A ground-state bootstrap for a spin-½ chain with XXX, XXZ, ZXX, XYY and YYX terms

Each site n ∈ ℤ has a spin ½, with Pauli matrices Xₙ, Yₙ, Zₙ, and

H = Σₙ [−XₙXₙ₊₁Xₙ₊₂ + 2 (XₙXₙ₊₁Zₙ₊₂ + ZₙXₙ₊₁Xₙ₊₂) − 0.5 (XₙYₙ₊₁Yₙ₊₂ + YₙYₙ₊₁Xₙ₊₂)].

Without a trial state, bound ⟨YₙYₙ₊₁⟩ and the energy per site, e, in every translation-invariant ground state.

Bounds are rounded outwards (lower ones down, upper ones up). Widths and percentages come from the printed bounds.

A ground state is stationary and no local operator A can lower its energy, so ⟨[H, A]⟩ = 0 and ⟨A†[H, A]⟩ ≥ 0. Here

[H, Xₙ] = 2i(2Xₙ₋₂Xₙ₋₁Yₙ + 0.5Xₙ₋₂Yₙ₋₁Zₙ + 0.5Xₙ₋₁ZₙYₙ₊₁ + 0.5Yₙ₋₁ZₙXₙ₊₁ + 2YₙXₙ₊₁Xₙ₊₂ + 0.5ZₙYₙ₊₁Xₙ₊₂),
[H, Yₙ] = 2i(−2Xₙ₋₂Xₙ₋₁Xₙ − Xₙ₋₂Xₙ₋₁Zₙ − 0.5Yₙ₋₂Yₙ₋₁Zₙ + 2Zₙ₋₂Xₙ₋₁Zₙ − Xₙ₋₁ZₙXₙ₊₁ + 2Xₙ₋₁ZₙZₙ₊₁ + 2Zₙ₋₁ZₙXₙ₊₁ − 2XₙXₙ₊₁Xₙ₊₂ − ZₙXₙ₊₁Xₙ₊₂ + 2ZₙXₙ₊₁Zₙ₊₂ − 0.5ZₙYₙ₊₁Yₙ₊₂),
[H, Zₙ] = 2i(Xₙ₋₂Xₙ₋₁Yₙ − 0.5Xₙ₋₂Yₙ₋₁Xₙ + 0.5Yₙ₋₂Yₙ₋₁Yₙ − 2Zₙ₋₂Xₙ₋₁Yₙ − 0.5Xₙ₋₁XₙYₙ₊₁ + Xₙ₋₁YₙXₙ₊₁ − 2Xₙ₋₁YₙZₙ₊₁ − 0.5Yₙ₋₁XₙXₙ₊₁ − 2Zₙ₋₁YₙXₙ₊₁ − 0.5XₙYₙ₊₁Xₙ₊₂ + YₙXₙ₊₁Xₙ₊₂ − 2YₙXₙ₊₁Zₙ₊₂ + 0.5YₙYₙ₊₁Yₙ₊₂).

A semidefinite program over locally translation-invariant density matrices on four spins gives only ⟨YₙYₙ₊₁⟩ ≥ −1. Each line adds one equation, or the real part of one inequality, rescaled and with its strings translated to the origin. It was picked for its gain and brevity, from up to 12 violated ones tried at that step. Its value at the previous optimum and the program's new bound follow.
- A = Y₁Z₂: ⟨X₁X₂ − 4X₁Z₂ + X₁X₃ − Y₁Y₃ + 4X₁X₂X₃Z₄ + 2X₁X₂Z₃Z₄ + Y₁X₂Y₃X₄ − 2Y₁Y₂X₃X₄ + 4Y₁Y₂X₃Z₄ − Y₁Y₂Y₃Y₄ + Y₁Y₂Z₃Z₄ − 4Z₁X₂Z₃Z₄⟩ = 0 (was −2.00), and still ⟨YₙYₙ₊₁⟩ ≥ −1.
- A = X₁Y₂ − iY₁Y₂: ⟨8X₁X₂ − 10X₁X₂X₃ + 24X₁X₂Z₃ − 5X₁Y₂Y₃ − 3Y₁Y₂X₃ + 16Z₁X₂X₃ − 4Z₁X₂X₃X₄ + 8Z₁X₂X₃Z₄ − 2Z₁X₂Y₃Y₄ + 8Z₁Z₂X₃X₄⟩ ≤ 0 (was 4.79), and still ⟨YₙYₙ₊₁⟩ ≥ −1.
- A = Z₁Y₂: ⟨X₁X₂ − 4Z₁X₂ + X₁X₃ − Y₁Y₃ − 2X₁X₂Y₃Y₄ + X₁Y₂X₃Y₄ − Y₁Y₂Y₃Y₄ + 4Z₁X₂X₃X₄ + 4Z₁X₂Y₃Y₄ + 2Z₁Z₂X₃X₄ − 4Z₁Z₂X₃Z₄ + Z₁Z₂Y₃Y₄⟩ = 0 (was −6.78), and now ⟨YₙYₙ₊₁⟩ ≥ −0.939.
- A = X₁Y₂: ⟨X₁Z₂ − 2Z₁X₂ + 4Z₁Z₂ − 4X₁X₃ − 2X₁Z₃ + Z₁X₃ + 4Z₁Z₃ − 4X₁X₂X₃X₄ + 4X₁X₂Y₃Y₄ + X₁Y₂Z₃Y₄ − 2X₁Z₂X₃X₄ + 4X₁Z₂X₃Z₄ − X₁Z₂Y₃Y₄⟩ = 0 (was −5.48), and now ⟨YₙYₙ₊₁⟩ ≥ −0.851.

Starting afresh from e ≤ 3.033:
- A = Y₂: ⟨6X₁X₂X₃ − 12X₁X₂Z₃ + X₁Y₂Y₃ + Y₁Y₂X₃ − 12Z₁X₂X₃⟩ ≥ 0 (was −17.33), and now e ≤ 0.471.
- A = X₁ − Z₂: ⟨6X₁X₂X₃ − 12X₁X₂Z₃ + 5X₁Y₂Y₃ − 2X₁Z₂X₃ + 13Y₁Y₂X₃ + 2Y₁Z₂Y₃ − 14Z₁X₂X₃⟩ ≥ 0 (was −10.98), and now e ≤ 0.189.
- A = X₁X₂ + 3Z₁Z₂: ⟨18X₁X₂X₃ − 40X₁X₂Z₃ + 10X₁Y₂Y₃ + 24X₁Z₂X₃ + 10Y₁Y₂X₃ − 40Z₁X₂X₃ − 3X₁Y₂Y₄ − 3Y₁Y₃X₄⟩ ≥ 0 (was −18.40), and now e ≤ 0.163.
The short conditions tried left ⟨YₙYₙ₊₁⟩ ≤ 1 almost or wholly unchanged.

The state may be averaged over complex conjugation and over the Pauli strings that commute with H, which settles many equations. With the remaining ones that fit the window (for single strings A within it), and the inequalities of all A on k adjacent spins, the bounds are as follows. Widths are those of e, relative to the estimate |e| ≈ 2.59587 from the trial state below.

spins | k | equations | ⟨YₙYₙ₊₁⟩ | e | width / |e| | time
3 | 1 | 1 | −1 to 1 | −4.240 to 0.001 | 163% | 0.06 s
4 | 2 | 5 | −0.848 to 0.989 | −3.027 to 0.001 | 117% | 0.1 s
5 | 3 | 22 | −0.757 to 0.740 | −2.7050 to −0.951 | 68% | 2 s
6 | 3 | 92 | −0.676 to 0.653 | −2.701 to −0.959 | 67% | 25 s

A matrix-product state of bond dimension 32 has ⟨YₙYₙ₊₁⟩ = 0.4130 and proves e ≤ −2.59587. On five spins:

conditions | ⟨YₙYₙ₊₁⟩
equations only | −0.835 to 0.974
equations, k = 1 | −0.833 to 0.969
equations, k = 2 | −0.831 to 0.962
equations, k = 3 | −0.757 to 0.740
e ≤ −2.59587 only | −0.240 to 0.680
equations, k = 3, e ≤ −2.59587 | −0.198 to 0.585

The interval from commutators, of width 1.497, is 1.6 times wider than the one from the trial energy, of width 0.920. On five spins positivity alone gives e ≥ −2.7089, and commutators raise that to −2.7050, closing about 3% of its gap to −2.59587. Without a trial state, the best bounds are −0.676 ≤ ⟨YₙYₙ₊₁⟩ ≤ 0.653 and −2.701 ≤ e ≤ −0.959. They come from the first table's row for six spins. The programs' certificates are not printed.